Ground state of a quantum graph with two independent loops and six Dirichlet ends

The wires are BD, CF, CG, GH, GI, DO, EO of length 1; AB, BC, DE, EG, HJ, HK, JK, IO, IO, JO, KO of length 2. On each, the Hamiltonian is −d²/dx². At an end marked O, ψ = 0. At the vertices A to K, ψ is continuous and its outgoing slopes add up to zero. Bound the lowest level λ₁.

Bounds are rounded outwards (lower ones down, upper ones up), and the tabulated energies are rounded up. Gaps come from the printed bounds.

The total length is 29, and cutting AB or CF would isolate a part from O, so rearrangement onto an interval with one free end gives λ₁ ≥ π²/3364 ≥ 0.00293.

The torsion function w solves −w″ = 1. Its vertex values, named after the vertices, obey Σ(own − neighbour's)/ℓ = Σℓ/2, summed over a vertex's wires, of lengths ℓ:

A − B = 2
−A + 4B − C − 2D = 5
−B + 5C − 2F − 2G = 4
−2B + 5D − E = 4
−D + 4E − G = 5
−2C + 2F = 1
−2C − E + 7G − 2H − 2I = 5
−2G + 4H − J − K = 5
−2G + 4I = 5
−H + 3J − K = 6
−H − J + 3K = 6

So (A, B, C, D, E, F, G, H, I, J, K) = (5011, 4155, 4625, 2422, 2088, 4839, 3790, 4096, 2430, 3332, 3332)/428.

wire | ℓ | w, with x from the first end | maximum | ∫w | ∫w²
AB | 2 | 5011/428 − x²/2 | 11.708 at A | 22.08 | 244.5
BC | 2 | 4155/428 + 663x/428 − x²/2 | 10.91 at x = 663/428 | 21.18 | 224.6
BD | 1 | 4155/428 − 1519x/428 − x²/2 | 9.708 at B | 7.77 | 61.7
CF | 1 | 4625/428 + x − x²/2 | 11.31 at F | 11.14 | 124.1
CG | 1 | 4625/428 − 621x/428 − x²/2 | 10.81 at C | 9.91 | 98.6
DE | 2 | 1211/214 + 261x/428 − x²/2 | 5.845 at x = 261/428 | 11.20 | 62.9
EG | 2 | 522/107 + 1279x/428 − x²/2 | 8.855 at G | 14.40 | 106.4
GH | 1 | 1895/214 + 130x/107 − x²/2 | 9.570 at H | 9.30 | 86.5
GI | 1 | 1895/214 − 573x/214 − x²/2 | 8.855 at G | 7.35 | 54.9
HJ | 2 | 1024/107 + 23x/214 − x²/2 | 9.576 at x = 23/214 | 18.02 | 163.0
HK | 2 | 1024/107 + 23x/214 − x²/2 | 9.576 at x = 23/214 | 18.02 | 163.0
JK | 2 | 833/107 + x − x²/2 | 8.285 at x = 1 | 16.24 | 131.9
DO | 1 | 1211/214 − 552x/107 − x²/2 | 5.659 at D | 2.91 | 11.2
EO | 1 | 522/107 − 937x/214 − x²/2 | 4.879 at E | 2.52 | 8.3
IO | 2 | 1215/214 − 787x/428 − x²/2 | 5.678 at I | 6.34 | 25.5
IO | 2 | 1215/214 − 787x/428 − x²/2 | 5.678 at I | 6.34 | 25.5
JO | 2 | 833/107 − 619x/214 − x²/2 | 7.785 at J | 8.45 | 45.9
KO | 2 | 833/107 − 619x/214 − x²/2 | 7.785 at K | 8.45 | 45.9

For a positive function, the least value of −w″/w is a lower bound (Barta), so λ₁ ≥ 1/max w ≥ 0.08541. As a trial state, w gives λ₁ ≤ ∫w/∫w² ≈ 201.6/1684, at most 0.1198.

A bound on λ₂ comes from the trace of the Green function. Between vertices it is the inverse R of the conductance matrix, and 428R has the lower triangle

A: 1381
B: 525 525
C: 263 263 541
D: 228 228 124 280
E: 90 90 94 88 260
F: 263 263 541 124 94 969
G: 132 132 252 72 96 252 312
H: 88 88 168 48 64 168 208 424
I: 66 66 126 36 48 126 156 104 292
J: 44 44 84 24 32 84 104 212 52 427
K: 44 44 84 24 32 84 104 212 52 213 427

Setting ψ = 0 at all vertices lowers no level, and reduces Σ1/λₙ by T = Σℓ(Rᵤᵤ + Rᵤᵥ + Rᵥᵥ)/3 = (4862 + 2658 + 1033 + 2051 + 1105 + 1256 + 1336 + 944 + 760 + 2126 + 2126 + 2134 + 280 + 260 + 584 + 584 + 854 + 854)/1284 = 25807/1284. It leaves the lowest levels π²/4 and π²/4. So 1/λ₁ ≤ T + 4/π², or λ₁ ≥ 0.04877, and 1/λ₂ ≤ T + 8/π² − 1/0.1198, or λ₂ ≥ 0.0796. That fails to clear 0.1198.

Grounding one more vertex (ψ = 0 there) gives a lowest level of at most λ₂. The new torsion function peaks at 9.076 for A, 8.075 for B, 6.662 for C, 44/5 for D, 10.02 for E, 8.639 for F, 207/26 for G, 9.722 for H, 10.42 for I, 10.91 for J and 10.91 for K. With C grounded it has A = 3492/541, B = 2410/541, D = 3443/1082, E = 3247/1082, F = 1/2, G = 4135/1082, H = 3362/541, I = 1710/541, J = 3304/541, K = 3304/541 and peaks on HJ and on HK, so Barta gives λ₂ ≥ 0.150.

With more digits, the energy of w is 201.641/1684.19 ≈ 0.119726, and its variance is 29/1684.19 − 0.119726² ≈ 0.002885. Temple's bound is 0.119726 − 0.002885/(0.15 − 0.119726), so λ₁ ≥ 0.0244, no better than Barta's 0.08541. Each further step solves −v″ = w and replaces w by v. The table gives its energy and variance, and Temple's bound both with λ₂ ≥ 0.15 and with λ₂ ≥ 0.207, which an exact count of levels proves.

step | upper | variance | lower, with 0.15 | with 0.207 | smaller gap/upper | time so far
1 | 0.11973 | 0.002885 | 0.0244 | 0.0866 | 28% | <1 ms
2 | 0.11686 | 6.5×10⁻⁵ | 0.11489 | 0.11613 | 0.62% | 3 ms
3 | 0.116534 | 1.23×10⁻⁵ | 0.11616 | 0.11639 | 0.12% | 6 ms
4 | 0.116446 | 3.63×10⁻⁶ | 0.116337 | 0.116405 | 0.035% | 9 ms